Ground state of 8 particles with the inverse-cube repulsion 1/r³ on a ring torus

8 identical classical particles lie on the torus (ρ − 2)² + z² = 1 (ρ is the distance from the z axis). Each of the 28 pairs adds v = 1/r³, with r the straight-line distance. Enclose the lowest energy E₀ over all configurations.

Bounds are rounded outwards (lower ones down, upper ones up). Gaps come from the printed bounds.

The tangent in r² at r = 4.54 gives v ≥ 0.026716 − 0.0007777r² (rounded outwards). All points lie in a ball of squared radius 9, so Σ_pairs r² ≤ 576, and E₀ ≥ 0.300. A regular 8-gon at ρ = 3 has the distances 2.296, 4.243, 5.543, 6. Unrounded, they give v = 0.0826, 0.0131, 0.00587, 0.00463, so E₀ ≤ 0.832.

The best of 600 numerical descents (point group D4d), with its particles grouped by place on the meridian, and with distances and energies from the unrounded positions:
particles | ρ | z | azimuths φ (°) | nearest r | Σv within
4 | 2.654 | 0.756 | 0 90 180 270 | 2.533 | 0.08900
4 | 2.654 | −0.756 | 45 135 225 315 | 2.533 | 0.08900
Pairs between rows add 0.55158. The total, verified and rounded up, gives E₀ ≤ 0.72958.

Let K(x, x′) = Σ_m K_m(s, s′) cos m(φ − φ′), s being the place on the meridian. If each K_m is a positive semidefinite form in a few functions of s, then Σ_ij K, with i = j included, is a sum of squares. Subtracting it and sharing the one-body terms among the pairs gives E₀ ≥ 28 min [v − 2K(x, x′) + W(x) + W(x′)] with W = −K(x, x)/7. With functions adapted to the trial configuration above, a semidefinite program picks K at sampled positions, and the minimum is then bounded rigorously on small cells that cover all positions. Its dual, the relaxed optimum, is a pair distribution that no configuration need have. The table gives its (uncertified) particle count and mean z in zones cut midway between the rows above, omitting zones with under 0.01 and merging neighbours whose means nearly coincide. Gaps are relative to 8a|v′(a)| = 1.48, with a = 2.53 the median nearest distance.
functions for m = 0, 1, … | relaxed optimum | lower bound | gap | seconds
3 1 1 | 8 at 0.02 | 0.478 | 17% | 5.9
4 2 1 1 | 8 at ≈0 | 0.6319 | 6.6% | 5.9
6 3 3 2 1 | 4.19 at 0.55, 3.81 at −0.61 | 0.7156 | 0.94% | 7.2
6 5 5 3 3 2 1 1 | 4 at 0.76, 4 at −0.76 | 0.72939 | 0.013% | 6.7

A harmonic costs nothing on a thin ring where its own sum vanishes. On the trial's first row of 4, the unrounded angles give Σ_ij cos m(φ − φ′) = 0, 0, 0, 16, 0, 0, 0 for m = 1 to 7. Most of the best kernel's gap of 0.00019 is lost in passing from sampled positions to whole cells.

In all, 0.72939 ≤ E₀ ≤ 0.72958, a gap of 0.013% against the tangent's 29%.